Raising a lower bound one three-body moment at a time: one C=O bond and one lone pair of methyl vinyl ketone with the three bonds at C3 each 32° out of plane

Methyl vinyl ketone (C₄H₆O, SMILES C=CC(C)=O, with its heavy atoms numbered from the left), with the three bonds at C3 each 32° out of plane. Bond lengths in Å: C3–O 1.21. We keep 6 electrons in 5 atom-centred combinations of RHF/6-31G orbitals, and freeze the other 32. They are 1 = sp(C3→O), 2 = sp(O→C3), 3 = sp(C3), 4 = p(O), 5 = p′(O).

Let a_p and b_p remove an up and a down electron from orbital p, and E_pq = a_p†a_q + b_p†b_q. Then H = Σ h_pq E_pq + ½ Σ (pq|rs) (E_pq E_rs − δ_qr E_ps) is defined by these rounded integrals, with h_pq = h_qp and (pq|rs) = (qp|rs) = (rs|pq). Any others are set to zero. That can drop small repulsion integrals, apart from their mean field, which we add to h. With that and the rounding, this H is only a model of the active space. Energies are in millihartree.
h11 = −2940, h22 = −4376, h33 = −2521, h44 = −3659, h55 = −3695, h12 = −800, h13 = −83, h14 = 15, h15 = −2, h23 = 92, h24 = −12, h25 = −6, h34 = −112, h35 = −1, h45 = −1
(11|11) = 799, (11|22) = 600, (11|33) = 621, (11|44) = 459, (11|55) = 460, (22|22) = 1120, (22|33) = 428, (22|44) = 808, (22|55) = 810, (33|33) = 672, (33|44) = 360, (33|55) = 352, (44|44) = 793, (44|55) = 714, (55|55) = 793
(12|12) = 19, (13|13) = 62, (14|14) = 5, (15|15) = 9, (23|23) = 4, (24|24) = 89, (25|25) = 91, (34|34) = 5, (45|45) = 39
(11|12) = 43, (11|13) = 4, (11|24) = 2, (11|34) = −11, (22|12) = 30, (22|13) = 9, (22|14) = −3, (22|23) = −32, (22|24) = 5, (22|25) = 2, (22|34) = −13, (33|12) = 12, (33|13) = 22, (33|14) = 2, (33|23) = 12, (33|24) = 8, (33|34) = −16, (44|12) = 6, (44|13) = 8, (44|14) = −5, (44|23) = −22, (44|25) = 2, (44|34) = −16, (55|12) = 7, (55|13) = 10, (55|14) = −3, (55|23) = −22, (55|24) = 3, (55|25) = 2, (55|34) = −14
(12|13) = 4, (12|23) = −2, (12|34) = 5, (13|14) = 7, (13|24) = 20, (14|23) = 2, (14|24) = 7, (15|25) = 11, (23|24) = 3, (24|34) = −3, (25|35) = −3

E₀ is the lowest energy of this finite-basis H for N↑ = 3 up and N↓ = 3 down electrons. Write u_p = a_p†a_p and d_p = b_p†b_p for the occupations. ⟨H⟩ is linear in the moments, the expectation values of normal-ordered products, which make up the reduced density matrices (RDMs). As H is real, we can take the state to be real, so that a product and its adjoint have the same moment. We also average every state over exchanging up and down, so that ⟨d1⟩ = ⟨u1⟩ and so on. Minimizing ⟨H⟩ over all values of the moments that meet a chosen set of necessary conditions is a semidefinite program, and gives a lower bound (the variational 2-RDM method, or bootstrap).

The N-representability conditions that we impose are:
- Sum rules: ⟨(N↑ − 3)X⟩ = ⟨(N↓ − 3)X⟩ = 0, where X is 1, a_p†a_q or b_p†b_q.
- Products of occupations have the moments of some probability distribution over determinants. Any other moment has the box bounds ±0.5.
- The square O†O has ⟨O†O⟩ ≥ 0 for every real combination O of the operators in a chosen basis, so that their moment matrix ⟨A†B⟩ is positive semidefinite. It has a block for each way of changing N↑ and N↓, up to exchanging them: a†a (with b†b and 1), a†b, aa, ba, a†a†, a†b†, a and a†. Complete blocks give the P (pair), Q (hole pair) and G (particle–hole) conditions.

This H is small enough to diagonalize, so we do that first. To make a trial state, we take the main kets of the exact lowest state, and optimize and round their amplitudes. This trial state, which we don't normalize, gives an upper bound. In its kets, pq creates the singlet pair a_p†b_q† + a_q†b_p†, and pp creates a_p†b_p†.
ψ = 100|22 34 55⟩ + 85|12 34 55⟩ + 66|22 33 55⟩ + 65|12 44 55⟩ + 63|22 44 55⟩ + 54|11 34 55⟩ + 53|11 44 55⟩ + 43|12 33 55⟩ + 23|11 33 55⟩ + 5|13 24 55⟩ + 4|23 44 55⟩ − 3|11 22 55⟩ − 3|11 24 55⟩ + 3|14 22 55⟩ − 3|22 33 44⟩ − 2|11 22 34⟩ − 2|11 23 55⟩ − 2|12 33 44⟩ + 2|13 22 55⟩ + 2|13 44 55⟩ − 2|33 44 55⟩
Its energy is U ≈ −13987.337, and its correlation energy, counted from the determinant of its most occupied natural orbitals, is 68. The orbitals hold 0.75, 1.25, 0.91, 1.09 and 2.00 electrons. By the gap we mean U minus the lower bound, and by a gain or loss a rise or fall of the lower bound.

Let T be a product that moves one or two electrons, and let Π project on a pattern of occupations of some spin orbitals that T leaves alone, its spectators. The Cauchy–Schwarz inequality gives |⟨ΠT⟩| ≤ √(⟨ΠT†T⟩⟨ΠTT†⟩), which is the condition from a 2×2 moment matrix. For T = a1†a2, say, T†T = u2(1 − u1) and TT† = u1(1 − u2). So the right side has the probabilities of the determinants that ΠT acts on and leads to, and our distribution gives both. With one spectator for a T that moves two electrons, or two for a T that moves one, the left sides for all the patterns share a single new three-body moment z: the average of T times the spectators' occupations. Each confines z to an interval, and if the intervals don't meet, the minimizer is ruled out.

We start with these operators in the basis:
Complete blocks: a†a, a†b
The bound is then −13994.69.

At each step we add one three-body moment with its inequalities. A candidate's conflict is the highest lower end of its intervals minus the lowest upper end, which is never positive in a true state. We work it out for every new moment whose patterns can all occur. Where it is positive, we shortlist the moments with the largest conflicts, the best by a cheap score that uses ψ, and a few at random. We try each candidate by solving again, and keep the best. Those that we show or work through are picked afterwards: the winner, and a random sample of the others. Choices are made before rounding, and ties or very near ties are broken arbitrarily. Gains, losses and computed bounds follow from the rounded gaps, so a very small gain or loss shows as zero. Moments, matrix entries, weights and other diagnostics are each rounded from unrounded values, so they can disagree in the last digits, or show as zero when small. Numbers are computed in floating point unless they are called proved. Proved bounds are rounded outwards, and the windows between them come from the printed numbers, as do percentages. By the minimizer we mean the optimal moments, taken near their analytic centre if they aren't unique.

Step 1. The gap is 7.35. We try 15 candidates, and show 10.
The off-diagonal moments that lower the minimizer's energy most, relative to ψ, are ⟨a2†b2†b5a5⟩ = −0.022 (−0.003 in ψ; coefficient 182 in ⟨H⟩, counting every term with this moment), ⟨a2†b2†b4a4⟩ = −0.019 (−0.004 in ψ; coefficient 178 in ⟨H⟩), ⟨a4†b4†b5a5⟩ = −0.035 (−0.005 in ψ; coefficient 78 in ⟨H⟩) and ⟨a1†b1†b3a3⟩ = −0.018 (−0.004 in ψ; coefficient 124 in ⟨H⟩).
The minimizer's likeliest determinants, leaving out mirror images, have these probabilities (and in ψ): u2u3u5d2d4d5 0.12 (0.13), u1u3u5d2d4d5 0.10 (0.094), u1u4u5d2d3d5 0.10 (0.083), u2u3u5d2d3d5 0.055 (0.057), u2u4u5d2d4d5 0.052 (0.051), u1u4u5d1d4d5 0.048 (0.036), u1u4u5d2d4d5 0.045 (0.055).
(a) Take T = a1†a3 and z = ⟨u2d1T⟩. The minimizer has ⟨T⟩ = 0.0180 (0.014 in ψ; coefficient −332 in ⟨H⟩), ⟨d1T⟩ = 0.0060 (0.0053 in ψ; coefficient 16 in ⟨H⟩) and ⟨u2T⟩ = 0.0095 (0.00976 in ψ; coefficient 44 in ⟨H⟩).
For u2 = 1 and d1 = 1, |z| ≤ √(0.115 × 0.000482) = 0.0074.
For u2 = 1 and d1 = 0, |⟨u2T⟩ − z| ≤ √(0.180 × 0.000306) = 0.0074, so 0.0021 ≤ z ≤ 0.0169.
For u2 = 0 and d1 = 1, |⟨d1T⟩ − z| ≤ √(0 × 0.070) = 0.0000, so 0.0060 ≤ z ≤ 0.0060.
For u2 = 0 and d1 = 0, |⟨T⟩ − ⟨d1T⟩ − ⟨u2T⟩ + z| ≤ √(0 × 0.14) = 0.0000, so −0.0025 ≤ z ≤ −0.0025.
The conflict is 0.0085, and adding z gains 0.11.
(b) Take T = a2†b2†b5a5 and z = ⟨u1T⟩. The minimizer has ⟨T⟩ = −0.022 (−0.003 in ψ; coefficient 182 in ⟨H⟩).
For u1 = 1, |z| ≤ √(0.11 × 0) = 0.000.
For u1 = 0, |⟨T⟩ − z| ≤ √(0 × 0) = 0.000, so −0.022 ≤ z ≤ −0.022.
The conflict is 0.022, and adding z gains 1.40.
Other candidates:
T | spectators | conflict | gain
a2†a3 | u1, d2 | 0.0093 | 0.07
a3†a4 | u1, d4 | 0.0025 | 0.00
a1†b1†b5a5 | u2 | 0.033 | 0.95
a1†b1†b5a5 | u3 | 0.033 | 0.44
a1†b2†b5a5 | d1 | 0.023 | 0.50
a2†b2†b5a5 | u3 | 0.022 | 0.67
a4†b4†b5a5 | u2 | 0.035 | 1.23
a4†b4†b5a5 | u3 | 0.035 | 1.31
We keep T = a2†b2†b5a5 with spectator u1.

Step 2. The gap is 5.95. We try 17 candidates, and show 10.
(a) Take T = a1†b1†b5a2 and z = ⟨d2T⟩. The minimizer has ⟨T⟩ = 0.00062 (0.0000 in ψ; coefficient 0 in ⟨H⟩).
For d2 = 1, |z| ≤ √(0.36 × 0.000000000009) = 0.00000.
For d2 = 0, |⟨T⟩ − z| ≤ √(0.000000000012 × 0.000000000059) = 0.00000, so 0.00062 ≤ z ≤ 0.00062.
The conflict is 0.00062, and adding z gains 0.00.
(b) Take T = a4†b4†b5a5 and z = ⟨u3T⟩. The minimizer has ⟨T⟩ = −0.032 (−0.005 in ψ; coefficient 78 in ⟨H⟩).
For u3 = 1, |z| ≤ √(0.11 × 0.00011) = 0.003.
For u3 = 0, |⟨T⟩ − z| ≤ √(0 × 0.00042) = 0.000, so −0.032 ≤ z ≤ −0.032.
The conflict is 0.029, and adding z gains 1.13.
Other candidates:
T | spectators | conflict | gain
a1†a3 | u4, d5 | 0.0071 | 0.03
a1†b2†b4a3 | d1 | 0.017 | 0.31
a1†b2†b4a3 | d3 | 0.014 | 0.06
a2†b2†b4a4 | u1 | 0.016 | 0.60
a2†b2†b4a4 | u3 | 0.018 | 0.19
a3†b3†b5a5 | u1 | 0.019 | 0.26
a3†b3†b5a5 | u2 | 0.021 | 0.27
a4†b4†b5a5 | u1 | 0.025 | 0.92
We keep T = a4†b4†b5a5 with spectator u3.

Step 3. The gap is 4.82. We try 17 candidates, and show 10.
Off the diagonal, the energy is lowered most by ⟨a2†b2†b4a4⟩ = −0.019 (−0.004 in ψ; coefficient 178 in ⟨H⟩), ⟨a1†b1†b3a3⟩ = −0.017 (−0.004 in ψ; coefficient 124 in ⟨H⟩), ⟨a2†b2†b5a5⟩ = −0.008 (−0.003 in ψ; coefficient 182 in ⟨H⟩) and ⟨a1†a3⟩ = 0.0168 (0.0143 in ψ; coefficient −332 in ⟨H⟩).
(a) Take T = a3†a4 and z = ⟨d2d4T⟩. The minimizer has ⟨T⟩ = 0.4508 (0.4520 in ψ; coefficient −448 in ⟨H⟩), ⟨d2T⟩ = 0.2831 (0.2838 in ψ; coefficient −52 in ⟨H⟩) and ⟨d4T⟩ = 0.2569 (0.2580 in ψ; coefficient −64 in ⟨H⟩).
For d2 = 1 and d4 = 1, |z| ≤ √(0.09989 × 0.2292) = 0.1513.
For d2 = 1 and d4 = 0, |⟨d2T⟩ − z| ≤ √(0.2212 × 0.07300) = 0.1271, so 0.1560 ≤ z ≤ 0.4102.
For d2 = 0 and d4 = 1, |⟨d4T⟩ − z| ≤ √(0.09444 × 0.1184) = 0.1057, so 0.1512 ≤ z ≤ 0.3626.
For d2 = 0 and d4 = 0, |⟨T⟩ − ⟨d2T⟩ − ⟨d4T⟩ + z| ≤ √(0.1262 × 0.03639) = 0.0678, so 0.0214 ≤ z ≤ 0.1570.
The conflict is 0.0047, and adding z gains 0.00.
(b) Take T = a2†b2†b4a4 and z = ⟨u1T⟩. The minimizer has ⟨T⟩ = −0.0188 (−0.004 in ψ; coefficient 178 in ⟨H⟩).
For u1 = 1, |z| ≤ √(0.049 × 0.000014) = 0.0008.
For u1 = 0, |⟨T⟩ − z| ≤ √(0.000024 × 0.055) = 0.0011, so −0.0199 ≤ z ≤ −0.0177.
The conflict is 0.0169, and adding z gains 0.74.
Other candidates:
T | spectators | conflict | gain
a1†a4 | u3, d5 | 0.0018 | 0.01
a2†a5 | u3, d2 | 0.00052 | 0.00
a3†a4 | d1, d4 | 0.0046 | 0.00
a3†a4 | d2, d3 | 0.0050 | 0.00
a1†b1†b3a3 | u2 | 0.013 | 0.38
a1†b2†b4a3 | u4 | 0.018 | 0.37
a1†b2†b4a3 | d1 | 0.016 | 0.35
a2†b2†b4a4 | u3 | 0.015 | 0.52
We keep T = a2†b2†b4a4 with spectator u1.

Step 4. The gap is 4.08. We try 15 candidates, and show 7.
The minimizer's likeliest determinants, leaving out mirror images, have these probabilities (and in ψ): u1u3u5d2d4d5 0.14 (0.094), u1u4u5d2d3d5 0.13 (0.083), u2u4u5d2d4d5 0.12 (0.051), u2u3u5d2d3d5 0.092 (0.057), u1u4u5d1d4d5 0.076 (0.036), u2u3u5d2d4d5 0.076 (0.13), u1u3u5d1d3d5 0.018 (0.0069).
(a) Take T = a1†a2 and z = ⟨d1d4T⟩. The minimizer has ⟨T⟩ = 0.4764 (0.4775 in ψ; coefficient −3200 in ⟨H⟩), ⟨d1T⟩ = 0.1716 (0.1733 in ψ; coefficient 172 in ⟨H⟩) and ⟨d4T⟩ = 0.2633 (0.2643 in ψ; coefficient 24 in ⟨H⟩).
For d1 = 1 and d4 = 1, |z| ≤ √(0.1262 × 0.08608) = 0.1042.
For d1 = 1 and d4 = 0, |⟨d1T⟩ − z| ≤ √(0.1355 × 0.02752) = 0.0611, so 0.1105 ≤ z ≤ 0.2327.
For d1 = 0 and d4 = 1, |⟨d4T⟩ − z| ≤ √(0.1938 × 0.1358) = 0.1622, so 0.1011 ≤ z ≤ 0.4255.
For d1 = 0 and d4 = 0, |⟨T⟩ − ⟨d1T⟩ − ⟨d4T⟩ + z| ≤ √(0.1678 × 0.1259) = 0.1453, so −0.1868 ≤ z ≤ 0.1038.
The conflict is 0.0067, and adding z gains 0.10.
(b) Take T = a3†a4 and z = ⟨u1d3T⟩. The minimizer has ⟨T⟩ = 0.4509 (0.4520 in ψ; coefficient −448 in ⟨H⟩), ⟨u1T⟩ = 0.1691 (0.1696 in ψ; coefficient −72 in ⟨H⟩) and ⟨d3T⟩ = 0.1940 (0.19380 in ψ; coefficient −64 in ⟨H⟩).
For u1 = 1 and d3 = 1, |z| ≤ √(0.1363 × 0.01787) = 0.0494.
For u1 = 1 and d3 = 0, |⟨u1T⟩ − z| ≤ √(0.07646 × 0.1451) = 0.1053, so 0.0638 ≤ z ≤ 0.2744.
For u1 = 0 and d3 = 1, |⟨d3T⟩ − z| ≤ √(0.2111 × 0.09209) = 0.1394, so 0.0546 ≤ z ≤ 0.3334.
For u1 = 0 and d3 = 0, |⟨T⟩ − ⟨u1T⟩ − ⟨d3T⟩ + z| ≤ √(0.1178 × 0.2017) = 0.1541, so −0.2419 ≤ z ≤ 0.0663.
The conflict is 0.0144, and adding z gains 0.01.
Other candidates:
T | spectators | conflict | gain
a1†a2 | d2, d4 | 0.0069 | 0.09
a2†a3 | u1, d5 | 0.0014 | 0.01
a2†a5 | d3, d5 | 0.0018 | 0.00
a3†a4 | d1, d4 | 0.015 | 0.01
a3†a4 | d2, d4 | 0.016 | 0.02
We keep T = a1†a2 with spectators d1 and d4.

Step 5. The gap is 3.98. We try 15 candidates, and show 9.
Off the diagonal, the energy is lowered most by ⟨a1†a3⟩ = 0.021 (0.014 in ψ; coefficient −332 in ⟨H⟩), ⟨a2†b2†b4a4⟩ = −0.010 (−0.004 in ψ; coefficient 178 in ⟨H⟩), ⟨a1†b1†b3a3⟩ = −0.013 (−0.004 in ψ; coefficient 124 in ⟨H⟩) and ⟨a2†b2†b5a5⟩ = −0.009 (−0.003 in ψ; coefficient 182 in ⟨H⟩).
(a) Take T = a3†a4 and z = ⟨u1d4T⟩. The minimizer has ⟨T⟩ = 0.4509 (0.4520 in ψ; coefficient −448 in ⟨H⟩), ⟨u1T⟩ = 0.1690 (0.1696 in ψ; coefficient −72 in ⟨H⟩) and ⟨d4T⟩ = 0.2566 (0.2580 in ψ; coefficient −64 in ⟨H⟩).
For u1 = 1 and d4 = 1, |z| ≤ √(0.09990 × 0.1221) = 0.1104.
For u1 = 1 and d4 = 0, |⟨u1T⟩ − z| ≤ √(0.1126 × 0.04100) = 0.0679, so 0.1011 ≤ z ≤ 0.2369.
For u1 = 0 and d4 = 1, |⟨d4T⟩ − z| ≤ √(0.09434 × 0.2247) = 0.1456, so 0.1110 ≤ z ≤ 0.4022.
For u1 = 0 and d4 = 0, |⟨T⟩ − ⟨u1T⟩ − ⟨d4T⟩ + z| ≤ √(0.2343 × 0.06941) = 0.1275, so −0.1528 ≤ z ≤ 0.1022.
The conflict is 0.0088, and adding z gains 0.00.
(b) Take T = a1†b1†b3a3 and z = ⟨u2T⟩. The minimizer has ⟨T⟩ = −0.0129 (−0.004 in ψ; coefficient 124 in ⟨H⟩).
For u2 = 1, |z| ≤ √(0.070 × 0.000060) = 0.0020.
For u2 = 0, |⟨T⟩ − z| ≤ √(0.000191 × 0.073) = 0.0037, so −0.0166 ≤ z ≤ −0.0092.
The conflict is 0.0072, and adding z gains 0.14.
Other candidates:
T | spectators | conflict | gain
a1†a3 | u2, d3 | 0.0056 | 0.01
a1†a3 | u4, d5 | 0.0027 | 0.01
a2†a3 | u4, d4 | 0.0019 | 0.01
a3†a4 | u2, d3 | 0.0081 | 0.00
a3†a4 | u5, d4 | 0.00038 | 0.02
a3†a4 | d1, d4 | 0.010 | 0.00
a3†a4 | d2, d3 | 0.0091 | 0.00
We keep T = a1†b1†b3a3 with spectator u2.

Step 6. The gap is 3.84. We try 14 candidates, and show 10.
(a) Take T = a1†b1†b4a4 and z = ⟨u3T⟩. The minimizer has ⟨T⟩ = −0.0103 (−0.003 in ψ; coefficient 10 in ⟨H⟩).
For u3 = 1, |z| ≤ √(0.00041 × 0.0298) = 0.0035.
For u3 = 0, |⟨T⟩ − z| ≤ √(0.082 × 0) = 0.0000, so −0.0103 ≤ z ≤ −0.0103.
The conflict is 0.0068, and adding z gains 0.03.
(b) Take T = a1†b3†b4a3 and z = ⟨u2T⟩. The minimizer has ⟨T⟩ = 0.0156 (0.010 in ψ; coefficient 0 in ⟨H⟩).
For u2 = 1, |z| ≤ √(0.214 × 0.000082) = 0.0042.
For u2 = 0, |⟨T⟩ − z| ≤ √(0.000084 × 0.123) = 0.0032, so 0.0124 ≤ z ≤ 0.0188.
The conflict is 0.0082, and adding z gains 0.06.
Other candidates:
T | spectators | conflict | gain
a1†a3 | u2, d3 | 0.0028 | 0.01
a1†a3 | u4, d5 | 0.0013 | 0.00
a2†a3 | u4, d2 | 0.0029 | 0.02
a2†a4 | u1, d2 | 0.0049 | 0.02
a2†a4 | u3, d2 | 0.0074 | 0.03
a1†b1†b5a5 | u3 | 0.0051 | 0.00
a1†b2†b3a4 | u3 | 0.0045 | 0.00
a2†b3†b4a4 | u3 | 0.0043 | 0.03
We keep T = a1†b3†b4a3 with spectator u2.

Step 7. The gap is 3.78. We try 16 candidates, and show 10.
Off the diagonal, the energy is lowered most by ⟨a1†a3⟩ = 0.022 (0.014 in ψ; coefficient −332 in ⟨H⟩), ⟨a2†b2†b4a4⟩ = −0.010 (−0.004 in ψ; coefficient 178 in ⟨H⟩), ⟨a2†b2†b5a5⟩ = −0.009 (−0.003 in ψ; coefficient 182 in ⟨H⟩) and ⟨a1†b1†b3a3⟩ = −0.010 (−0.004 in ψ; coefficient 124 in ⟨H⟩).
The minimizer's likeliest determinants, leaving out mirror images, have these probabilities (and in ψ): u1u3u5d2d4d5 0.12 (0.094), u1u4u5d2d3d5 0.11 (0.083), u2u3u5d2d4d5 0.11 (0.13), u2u3u5d2d3d5 0.075 (0.057), u2u4u5d2d4d5 0.075 (0.051), u1u4u5d1d4d5 0.068 (0.036), u1u3u5d1d3d5 0.035 (0.0069).
Take T = a1†b2†b3a4 and z = ⟨u2T⟩. The minimizer has ⟨T⟩ = 0.0106 (0.006 in ψ; coefficient 8 in ⟨H⟩).
For u2 = 1, |z| ≤ √(0.12 × 0) = 0.0000.
For u2 = 0, |⟨T⟩ − z| ≤ √(0 × 0.12) = 0.0000, so 0.0106 ≤ z ≤ 0.0106.
The conflict is 0.0106, and adding z gains 0.12.
Other candidates:
T | spectators | conflict | gain
a1†a5 | d4, d5 | 0.0012 | 0.00
a3†a4 | u1, d3 | 0.0023 | 0.00
a3†a4 | u1, d4 | 0.0023 | 0.00
a3†a4 | d1, d4 | 0.0031 | 0.00
a3†a4 | d2, d3 | 0.0031 | 0.00
a1†b1†b4a4 | u2 | 0.0063 | 0.09
a2†b2†b3a3 | u4 | 0.0069 | 0.07
a2†b3†b2a3 | u1 | 0.0072 | 0.03
a1†b4†b1a4 | u2 | 0.010 | 0.07
We keep T = a1†b2†b3a4 with spectator u2.

With 7 three-body moments, the bound is −13991.00 and the gap is 3.66. We stop here, because our limited search finds no candidate that gains much, though a wider one might. This is what each of the earlier moments is now worth:
T | spectators | gain when added | loss if removed now
a2†b2†b5a5 | u1 | 1.40 | 1.27
a4†b4†b5a5 | u3 | 1.13 | 1.14
a2†b2†b4a4 | u1 | 0.74 | 0.26
a1†a2 | d1, d4 | 0.10 | 0.10
a1†b1†b3a3 | u2 | 0.14 | 0.08
a1†b3†b4a3 | u2 | 0.06 | 0.18
For comparison, complete P, Q and G conditions with our distribution over determinants but none of these inequalities would leave a gap of 2.308. Adding the T1 and T2 conditions as well, ⟨O†O + OO†⟩ ≥ 0 for every cubic O, would leave 0.375.

The sum-of-squares certificate for the conditions that we chose, rounded to rational numbers and verified in exact arithmetic, proves E₀ ≥ −13991.00.

With the trial state, we have proved −13991.00 ≤ E₀ ≤ −13987.33, a window of 3.67, or 5.4% of ψ's correlation energy. Our earlier diagonalization gave E₀ ≈ −13987.71, so the lower bound is off by 3.29 and the upper by 0.38.